Ground state of 6 logarithmic charges on the half-line x > −2 beside 2 fixed charges

6 classical unit charges move on the half-line x > −2, with the pair energy −ln|x − x′|. Each also has the energy U(x) = x − ln|x + 2| − 2 ln|x|, from a uniform field, a charge 1 fixed at −2 and a charge 2 fixed at 0. Find the lowest energy E₀, and how many charges lie on each side of 0.

Bounds, including the cost of any other n, are rounded outwards (lower ones down, upper ones up). Gaps come from the printed bounds.

With the order fixed, and the number n of charges left of 0, every term is convex, so the energy lies above its tangent plane and a stationary point is that sector's minimum. Following Stieltjes, let y = Π(x − x_i). The force on x_i from the other mobile charges is y″/(2y′), and must equal U′ = 1 − 1/(x + 2) − 2/x. So (x² + 2x)y″ + (−2x² + 2x + 8)y′ vanishes at all 6 zeros of y, and is a multiple of y. The leading power fixes the factor as −12x + λ, with λ still free.

Moving −12xy to the left leaves a tridiagonal eigenvalue problem for λ:
1 ↦ 12x
x ↦ 10x² + 2x + 8
x² ↦ 8x³ + 6x² + 20x
x³ ↦ 6x⁴ + 12x³ + 36x²
x⁴ ↦ 4x⁵ + 20x⁴ + 56x³
x⁵ ↦ 2x⁶ + 30x⁵ + 80x⁴
x⁶ ↦ 42x⁶ + 108x⁵
The leading minors of λ minus this matrix, by the three-term recursion, are
λ
λ² − 2λ − 96
λ³ − 8λ² − 284λ + 576
λ⁴ − 20λ³ − 476λ² + 4560λ + 20736
λ⁵ − 40λ⁴ − 412λ³ + 16768λ² + 24960λ − 608256
λ⁶ − 70λ⁵ + 468λ⁴ + 35528λ³ − 325760λ² − 2816256λ + 11612160
λ⁷ − 112λ⁶ + 3192λ⁵ + 24512λ⁴ − 1728944λ³ + 7243776λ² + 124503552λ − 356327424

The last has 7 real roots. Each gives a y with a different n, as isolating its zeros in interval arithmetic shows, so every sector is covered. Σx and E use the unrounded zeros.
λ | Σx | zeros | n | E, at least
−19.56 | 30.78 | 0.822, 1.893, 3.358, 5.296, 7.875, 11.536 | 0 | −16.6682
−8.136 | 25.068 | −1.678, 1.251, 2.715, 4.653, 7.233, 10.894 | 1 | −21.6200
2.697 | 19.651 | −1.787, −1.268, 1.969, 3.953, 6.555, 10.229 | 2 | −23.217005
13.851 | 14.075 | −1.84, −1.468, −0.899, 3.062, 5.752, 9.468 | 3 | −21.7520
26.26 | 7.87 | −1.875, −1.587, −1.157, −0.63, 4.633, 8.485 | 4 | −17.1494
40.412 | 0.794 | −1.899, −1.669, −1.325, −0.902, −0.454, 7.042 | 5 | −9.1024
56.474 | −7.237 | −1.918, −1.729, −1.447, −1.095, −0.709, −0.34 | 6 | 2.8430
Each sector attains its E, so −23.217005 ≤ E₀ ≤ −23.217004, with n = 2. Any other n costs at least 1.4 more. For n = 2, y ≈ x⁶ − 19.65x⁵ + 107.1x⁴ − 46.93x³ − 695.4x² + 398.6x + 1182.

Cluster bounds, for comparison. Averaging over all subsets of m charges, E is 30/(m(m − 1)) times the mean energy of a subset in the weaker field tU, with t = (m − 1)/5. The same equation gives a subset's minimum. The last column is the gap per pair, relative to the unit coupling.
m | t | best positions | minimum | factor | lower bound | gap
2 | 1/5 | −1.644, 6.799 | −2.29626 | 15 | −34.444 | 75%
3 | 2/5 | −1.665, 2.918, 8.677 | −5.77740 | 5 | −28.887 | 38%
4 | 3/5 | −1.673, 1.917, 4.949, 9.722 | −10.21499 | 5/2 | −25.538 | 15%
5 | 4/5 | −1.79, −1.19, 2.572, 5.434, 9.587 | −16.10710 | 3/2 | −24.161 | 6.3%